He⁺ in a harmonic wire, odd in z: a two-sided bound from Temple's inequality, and the terms that raise the lower bound

An electron moves at distance r from a charge 2 fixed at the origin, and at distance ρ from the z axis. A harmonic trap centred on the origin has frequency 0 along z and 6 across. E is the lowest level with angular momentum 0 about the z axis that is odd in z. In atomic units
  H = −∇²/2 + V, with V = 18ρ² − 2/r.
The task is to bound E from both sides, without a basis set. Proved bounds are rounded outwards at each step, starting from unrounded values. The window and the final percentages come from the printed energies, and a number after “at most” is rounded up.

The configurations are 0 ≤ ρ ≤ r. The lowest state is unique and has no nodes beyond those that its symmetry forces, so it is χ times a function of r and ρ, where χ = z. As ∇²χ = 0, ∇²(χf) = χΔf, where Δf = ∇²f + 2∇χ·∇f/χ. Then
  |∇r|² = 1, |∇ρ|² = 1, ∇r·∇ρ = ρ/r, Δr = 4/r, Δρ = 1/ρ.

Let E₁ be the next level among states of this form, or the start of their continuum if there is none. On these states (H − E)(H − E₁) ≥ 0, as no level lies between. For a trial state with mean ⟨H⟩ < E₁ and variance σ² = ⟨H²⟩ − ⟨H⟩², that gives
  ⟨H⟩ − σ²/(E₁ − ⟨H⟩) ≤ E ≤ ⟨H⟩ (Temple's inequality).
E₁ may be replaced by a proved lower bound that is still above ⟨H⟩, but not by a variational estimate, which is too high. So first bound E₁ from below.

Share the kinetic energy between K = −κ∇²/2 − 2/r and L = −η²∇²/2 + 18ρ², with κ + η² = 1.
Take K first. This is hydrogen-like, with levels −2/(κn²), and among all states with this symmetry there is one with n = 2 below those with n = 3. So its two lowest levels are at least K₀ = −1/(2κ) and K₁ = −2/(9κ).
Now take L. This is an oscillator with frequencies 6η across the axis and 0 along it. Motion along the axis is free, so the spectrum is continuous from its lowest point. So its two lowest levels are at least L₀ = 6η and L₁ = 6η.
By Weyl's inequality, E₁ is at least K₁ + L₀ and at least K₀ + L₁. Scan η from 0 to 0.95 in steps of 0.05. Some of the results, including the best, are:
  η | K₁ + L₀ | K₀ + L₁
  0 | −0.223 | −0.500
  0.3 | 1.555 | 1.250
  0.6 | 3.252 | 2.818
  0.9 | 4.230 | 2.768
  0.85 | 4.299 | 3.298
The best is η = 0.85, which proves E₁ ≥ 4.299.

Another way is to use 1/r ≤ 1/|z|. The motions along and across the axis then separate. Along it, an odd state vanishes at z = 0, so it obeys the radial equation of a hydrogen-like s state, whose two lowest levels are −2 and −1/2. Across it, there is an oscillator of frequency 6, whose two lowest levels with this angular momentum are 6 and 18. Exciting one or the other gives at least 5.500 or 16.000, which proves E₁ ≥ 5.500.

The better of these is E₁ ≥ 5.5. Now take ψ = χP exp(−S). For any function g,
  H(χg exp(−S)) = χ(Wg + ∇S·∇g − Δg/2) exp(−S), with W = V + ΔS/2 − |∇S|²/2.
The variance is the mean square of Hψ/ψ − ⟨H⟩, the deviation of the local energy. Each round shows how much of it lies in a few regions, but chooses its term by scanning a fixed list of 20 terms for P and 3 for S, with S limited to three terms in all. A constant in a denominator is tried at two values, and the better is used. Terms are ranked by the lower bound that they give, or by ⟨H⟩ if they give none. The best term, one of the next four, the one with the lowest ⟨H⟩ and a few drawn at random are shortlisted and optimized more thoroughly, and the best of them is kept. A large variational calculation, which is no part of the proof, is done first to set the regions and the constants, to measure gains and to judge when to stop.
The tables below are only computed. Those of the shortlists use unrounded values, and leave out near-ties with the best. For each state that is kept, P is optimized again after S is rounded, and ⟨H⟩ and σ² are enclosed by quadrature with rigorous error bounds.

Start with S = 3.5r and P = 1. The local energy is
  W = 5/r − 6.125 + 18ρ²,
so its mean and variance follow from those of its terms, which are shown rounded:
  term | mean | covariances with the terms so far
  1/r | 1.750 | 1.021
  ρ² | 0.2449 | −0.1429, 0.09996
Then ⟨H⟩ ≈ 7.033 and σ² ≤ 32.2. As ⟨H⟩ is above 5.5, this gives no lower bound yet.

Round 1. Of four regions, which may overlap, those with the most variance are:
  region | probability | share of σ² | mean deviation there
  r < 0.5 | 27% | 32% | 2.7
  ρ < 0.12 | 8% | 25% | 2.1
  ρ > 0.6 | 21% | 43% | 4.5
With S = αr, some shortlisted terms for P have these values of ∇S·∇g − Δg/2:
  g = ρ²/(r(2 + r)): −2/(r(2 + r)) + 3ρ²/(r³(2 + r)) + αρ²/(r²(2 + r)) + 3ρ²/(r²(2 + r)²) − αρ²/(r(2 + r)²) − ρ²/(r(2 + r)³)
  g = ρ⁶/r⁴: −18ρ⁴/r⁴ + 22ρ⁶/r⁶ + 2αρ⁶/r⁵
  g = ρ²: 2αρ²/r − 2
  g = ρ²/r: −2/r + 3ρ²/r³ + αρ²/r²
With all the parameters optimized again for each shortlisted term:
  term | its coefficient | ⟨H⟩ | σ² | lower bound
  ρ²/(r(2 + r)) in P | −2.8 | 5.7625 | 22.0 | none
  ρ⁶/r⁴ in P | −0.62 | 6.4339 | 27.1 | none
  ρ² in S | 2.7 | 4.8262 | 0.152 | 4.601
  ρ² in P | −0.43 | 6.1708 | 27.3 | none
  ρ²/r in P | −0.77 | 5.7714 | 23.2 | none
Keep ρ² in S. Rounded, S = r + 2.7ρ² and P = 1.
Then ⟨H⟩ ≈ 4.8139 and σ² ≤ 0.147. Temple's correction is at most 0.147/0.686 ≤ 0.215, which proves 4.598 ≤ E ≤ 4.814.

Round 2. Of four regions, which may overlap, those with the most variance are:
  region | probability | share of σ² | mean deviation there
  r < 0.5 | 3% | 8% | −0.45
  r > 2 | 27% | 34% | 0.33
  ρ > 0.6 | 11% | 41% | 0.08
With S = αr + βρ², some shortlisted terms for P have these values of ∇S·∇g − Δg/2:
  g = rρ²: −2r − 4ρ²/r + 3αρ² + 4βrρ² + 2βρ⁴/r
  g = r: −2/r + α + 2βρ²/r
  g = ρ²/(1 + r²): −2/(1 + r²) + 2αρ²/(r(1 + r²)) + 4βρ²/(1 + r²) + 9ρ²/(1 + r²)² − 2αrρ²/(1 + r²)² − 4βρ⁴/(1 + r²)² − 4r²ρ²/(1 + r²)³
  g = 1/(2 + r): 2/(r(2 + r)²) − α/(2 + r)² − 2βρ²/(r(2 + r)²) − 1/(2 + r)³
With all the parameters optimized again for each shortlisted term:
  term | its coefficient | ⟨H⟩ | σ² | lower bound
  rρ² in P | −0.11 | 4.76093 | 0.0701 | 4.6661
  r² in S | 0.26 | 4.73829 | 0.0619 | 4.6570
  r in P | 1.1 | 4.72697 | 0.0733 | 4.6321
  ρ²/(1 + r²) in P | 0.78 | 4.74332 | 0.0351 | 4.6970
  1/(2 + r) in P | −1.2 | 4.73116 | 0.0830 | 4.6232
Keep ρ²/(1 + r²) in P, although r in P gives a lower ⟨H⟩. Rounded, S = 1.18r + 2.84ρ² and P = 1 + 0.8ρ²/(1 + r²).
Then ⟨H⟩ ≈ 4.74251 and σ² ≤ 0.0346. Temple's correction is at most 0.0346/0.757 ≤ 0.0458, which proves 4.6967 ≤ E ≤ 4.7426.

Round 3. Of four regions, which may overlap, those with the most variance are:
  region | probability | share of σ² | mean deviation there
  r > 2 | 17% | 34% | 0.25
  ρ < 0.12 | 9% | 12% | −0.08
  ρ > 0.6 | 11% | 37% | −0.03
With S = αr + βρ², some shortlisted terms for P have these values of ∇S·∇g − Δg/2:
  g = ρ⁴/r²: −8ρ²/r² + 9ρ⁴/r⁴ + 2αρ⁴/r³ + 8βρ⁴/r² − 4βρ⁶/r⁴
With all the parameters optimized again for each shortlisted term:
  term | its coefficient | ⟨H⟩ | σ² | lower bound
  r² in S | 0.15 | 4.72430 | 0.0114 | 4.7096
  ρ²/(r(0.5 + r)) in P | no gain (meaning under about 1% of what is left to gain)
  r in P | 0.68 | 4.72136 | 0.0124 | 4.7054
  ρ⁴/r² in P | 0.17 | 4.73906 | 0.0244 | 4.7071
  1/(2 + r) in P | −0.98 | 4.72223 | 0.0129 | 4.7056
Keep r² in S, although r in P gives a lower ⟨H⟩. Rounded, S = 1.07r + 2.67ρ² + 0.15r² and P = 1 + 0.6ρ²/(1 + r²).
Then ⟨H⟩ ≈ 4.72438 and σ² ≤ 0.0115. Temple's correction is at most 0.0115/0.775 ≤ 0.0149, which proves 4.7094 ≤ E ≤ 4.7244.

Round 4. Of four regions, which may overlap, those with the most variance are:
  region | probability | share of σ² | mean deviation there
  r > 2 | 6% | 40% | −0.20
  ρ < 0.12 | 9% | 10% | −0.05
  ρ > 0.6 | 11% | 29% | −0.02
With S = αr + βρ² + γr², some shortlisted terms for P have these values of ∇S·∇g − Δg/2:
  g = ρ⁴/r: −8ρ²/r + 5ρ⁴/r³ + 3αρ⁴/r² + 8βρ⁴/r − 2βρ⁶/r³ + 6γρ⁴/r
  g = ρ⁴: −8ρ² + 4αρ⁴/r + 8βρ⁴ + 8γρ⁴
  g = rρ²: −2r − 4ρ²/r + 3αρ² + 4βrρ² + 2βρ⁴/r + 6γrρ²
  g = ρ²: −2 + 2αρ²/r + 4βρ² + 4γρ²
  g = r³: −9r + 3αr² + 6βrρ² + 6γr³
With all the parameters optimized again for each shortlisted term:
  term | its coefficient | ⟨H⟩ | σ² | lower bound
  ρ⁴/(0.5 + r)² in P | 0.33 | 4.72228 | 0.00441 | 4.7166
  ρ⁴/r in P | 0.14 | 4.72243 | 0.00483 | 4.7162
  ρ⁴ in P | 0.073 | 4.72346 | 0.00828 | 4.7128
  rρ² in P | −0.066 | 4.72348 | 0.00825 | 4.7129
  ρ² in P | −0.25 | 4.72288 | 0.00695 | 4.7139
  r³ in P | 0.063 | 4.72345 | 0.00915 | 4.7117
Keep ρ⁴/(0.5 + r)² in P. Rounded, S = 1.1r + 2.77ρ² + 0.13r² and P = 1 + 0.7ρ²/(1 + r²) + 0.34ρ⁴/(0.5 + r)².
Then ⟨H⟩ ≈ 4.722596 and σ² ≤ 0.00471. Temple's correction is at most 0.00471/0.777 ≤ 0.00607, which proves 4.71652 ≤ E ≤ 4.72260.

Round 5. Of four regions, which may overlap, those with the most variance are:
  region | probability | share of σ² | mean deviation there
  r < 0.5 | 7% | 23% | −0.01
  r > 2 | 7% | 57% | −0.16
  ρ < 0.12 | 9% | 23% | 0.03
With S = αr + βρ² + γr², some shortlisted terms for P have these values of ∇S·∇g − Δg/2:
  g = ρ⁶/r⁵: −18ρ⁴/r⁵ + 25ρ⁶/r⁷ + αρ⁶/r⁶ + 12βρ⁶/r⁵ − 10βρ⁸/r⁷ + 2γρ⁶/r⁵
  g = rρ⁴: −8rρ² − 6ρ⁴/r + 5αρ⁴ + 8βrρ⁴ + 2βρ⁶/r + 10γrρ⁴
  g = 1/(0.5 + r): 2/(r(0.5 + r)²) − α/(0.5 + r)² − 2βρ²/(r(0.5 + r)²) − 2γr/(0.5 + r)² − 1/(0.5 + r)³
  g = 1/(3 + r²): 5/(3 + r²)² − 2αr/(3 + r²)² − 4βρ²/(3 + r²)² − 4γr²/(3 + r²)² − 4r²/(3 + r²)³
  g = r²: −5 + 2αr + 4βρ² + 4γr²
With all the parameters optimized again for each shortlisted term:
  term | its coefficient | ⟨H⟩ | σ² | lower bound
  ρ⁶/r⁵ in P | 0.0081 | 4.722290 | 0.00436 | 4.71669
  rρ⁴ in P | −0.0055 | 4.722258 | 0.00435 | 4.71666
  ρ⁴/(2 + r)² in P | no gain
  1/(0.5 + r) in P | −0.064 | 4.720517 | 0.00152 | 4.71857
  1/(3 + r²) in P | 1.5 | 4.720213 | 0.00146 | 4.71834
  r² in P | no gain
  r³ in P | 0.044 | 4.721333 | 0.00218 | 4.71853
Keep 1/(0.5 + r) in P, although 1/(3 + r²) in P gives a lower ⟨H⟩. Rounded, S = 1.22r + 2.78ρ² + 0.08r² and P = 1 + 0.68ρ²/(1 + r²) + 0.34ρ⁴/(0.5 + r)² − 0.063/(0.5 + r).
Then ⟨H⟩ ≈ 4.720488 and σ² ≤ 0.00152. Temple's correction is at most 0.00152/0.779 ≤ 0.00196, which proves 4.71852 ≤ E ≤ 4.72049.

Round 6. Of four regions, which may overlap, those with the most variance are:
  region | probability | share of σ² | mean deviation there
  r > 2 | 8% | 54% | −0.06
  ρ < 0.12 | 9% | 11% | 0.013
  ρ > 0.6 | 11% | 35% | 0.006
With S = αr + βρ² + γr², some shortlisted terms for P have these values of ∇S·∇g − Δg/2:
  g = r: −2/r + α + 2βρ²/r + 2γr
  g = r²ρ²: −2r² − 9ρ² + 4αrρ² + 4βr²ρ² + 4βρ⁴ + 8γr²ρ²
  g = ρ⁶/r⁴: −18ρ⁴/r⁴ + 22ρ⁶/r⁶ + 2αρ⁶/r⁵ + 12βρ⁶/r⁴ − 8βρ⁸/r⁶ + 4γρ⁶/r⁴
With all the parameters optimized again for each shortlisted term:
  term | its coefficient | ⟨H⟩ | σ² | lower bound
  r in P | no gain
  r²ρ² in P | −0.0074 | 4.720408 | 0.00119 | 4.71888
  rρ² in P | −0.043 | 4.720345 | 0.00105 | 4.71900
  ρ² in P | −0.30 | 4.720208 | 6.50×10⁻⁴ | 4.71937
  ρ⁶/r⁴ in P | 0.016 | 4.720538 | 0.00150 | 4.71862
Keep ρ² in P. Rounded, S = 1.25r + 2.47ρ² + 0.07r² and P = 1 + 0.692ρ²/(1 + r²) + 0.164ρ⁴/(0.5 + r)² − 0.075/(0.5 + r) − 0.298ρ².
Then ⟨H⟩ ≈ 4.7202906 and σ² ≤ 7.21×10⁻⁴. Temple's correction is at most 7.21×10⁻⁴/0.779 ≤ 9.26×10⁻⁴, which proves 4.719364 ≤ E ≤ 4.720291.
In one more round, the best term closes less than a fifth of the gap from the last table's best bound to the large calculation's E, so stop here.

The window is 9.3×10⁻⁴ wide, at most 7.3×10⁻⁴ of the binding energy below the continuum for this symmetry at 6. The large variational calculation gives E ≈ 4.719839 and E₁ ≤ 5.607 (computed). So 51% of the window lies below E, and a better bound on E₁ could cut Temple's correction by at most 13%.